50 bosons in a tilted double well with repulsion: bounds from sums of squares

50 bosons share two modes, with hopping 3, energy offset 25 and on-site interaction U = 1. S_z is half the population difference, and a constant is dropped. On the 51 states of S = 25, with [S_x, S_y] = iS_z,
H = S_z² − 6 S_x + 25 S_z.
Bound the lowest eigenvalue E.

Bounds are rounded outwards (lower ones down, upper ones up). Gaps and percentages come from the printed numbers, unless stated otherwise.

A coherent state along the unit vector n has ⟨S_x²⟩ = 612.5 n_x² + 12.5, so ⟨H⟩ = 612.5 n_z² − 150 n_x + 625 n_z + 12.5. At n = (√0.7975, 0, −0.45), E ≤ −278.67. At the unrounded minimum the curvatures of ⟨H⟩/S are 6.714 and 45.85, so harmonic fluctuations would lower its −278.674 by (√45.85 − √6.714)²/4, to −283.042 (uncertified). With m the projection on the unrounded best n, the states m = 24 and 23 lie 26.3 and 52.2 above m = 25, and |⟨25|H|23⟩| ≈ 14.0. Mixing m ≥ 23 gives E ≤ −282.214, m ≥ 21 gives E ≤ −282.939, m ≥ 17 gives E ≤ −283.164 and m ≥ 9 gives E ≤ −283.182.

Berezin–Lieb. H is an integral over coherent-state projectors, which resolve the identity, of a function found by S_x → 26 n_x and S_x² → 26·26.5 n_x² − 13. So E is at least that function's minimum on the sphere. The function is 689 n_z² − 156 n_x + 650 n_z − 13. Adding 86.125 (n² − 1) and completing squares, E ≥ −13 − 86.125 − 78²/86.125 − 325²/775.125 ≥ −306.04.

Real squares. Adding 0.13 times the Casimir S_x² + S_y² + S_z² = 650 gives H + 84.5 = 0.13 S_x² + 0.13 S_y² + 1.13 S_z² − 6 S_x + 25 S_z. Completing each square, E ≥ −84.5 − 3²/0.13 − 12.5²/1.13 ≥ −292.01. Equality would need the sharp values S_x ≈ 23.1, S_y = 0 and S_z ≈ −11.1, against ΔS_y ΔS_z ≥ |⟨S_x⟩|/2 ≈ 11.55.

Complex squares are positive too, and bring in the commutators:
A = 0.127 S_x − 0.021 iS_y − 2.8135, A†A = 0.016129 S_x² + 0.000441 S_y² − 0.714629 S_x + 0.002667 S_z + 7.91578225,
B = 1.127 S_z − 0.373 iS_y + 12.4895, B†B = 0.139129 S_y² + 1.270129 S_z² − 0.420371 S_x + 28.151333 S_z + 155.98761025.
With 0.127 times the Casimir,
H + 82.55 = 0.127 S_x² + 0.127 S_y² + 1.127 S_z² − 6 S_x + 25 S_z = A†A/0.127 + B†B/1.127 + r S_y² − 2.8135²/0.127 − 12.4895²/1.127,
where r = 0.127 − 0.021²/0.127 − 0.373²/1.127 ≈ 7.7×10⁻⁵ > 0. So E ≥ −82.55 − 2.8135²/0.127 − 12.4895²/1.127 ≥ −283.29.

Diagonalization gives E ≤ −283.18226, which is about 4.51 below the best coherent state's −278.674. Gaps are shares of that 4.51. The ground state's unrounded moments give ⟨A†A/0.127⟩ ≈ 0.096, ⟨B†B/1.127⟩ ≈ 0.0081 and ⟨r S_y²⟩ ≈ 0.0025. The harmonic estimate is too high by 3.1%. The best sums of squares of polynomials of degree d in the spin give these bounds, beside the (uncertified) moments of their dual solutions. Each row has its own certificate, which isn't printed, so d = 1 can beat the rounded squares above.
d | operators | E ≥ | gap | ⟨S_x²⟩ | ⟨S_y²⟩ | ⟨S_z²⟩ | ⟨S_x⟩ | ⟨S_z⟩ | time
1 | 4 | −283.28587 | 2.3% | 490.18 | 33.39 | 126.43 | 22.12 | −11.08 | 20 ms
2 | 9 | −283.18228 | 0.00044% | 491.07 | 32.36 | 126.57 | 22.12 | −11.08 | 60 ms
exact | – | −283.18227 | – | 491.07 | 32.36 | 126.57 | 22.12 | −11.08 | –

For other spins, with the linear terms multiplied by S/25, the energy, that scale and each method's gap are below. The row S = 25 uses the figures above, and the others unrounded ones.
S | E ≤ | scale | Berezin–Lieb | real squares | d = 1 | d = 2
6 | −15.30 | 1.05 | 566% | 200% | 9.7% | 0.043%
25/2 | −69.41 | 2.23 | 526% | 197% | 4.6% | ≤0.01%
25 | −283.18 | 4.51 | 507% | 196% | 2.3% | 0.00044%
50 | −1143.76 | 9.06 | 498% | 196% | 1.1% | ≤0.01%
100 | −4597.13 | 18.2 | 494% | 195% | 0.57% | ≤0.01%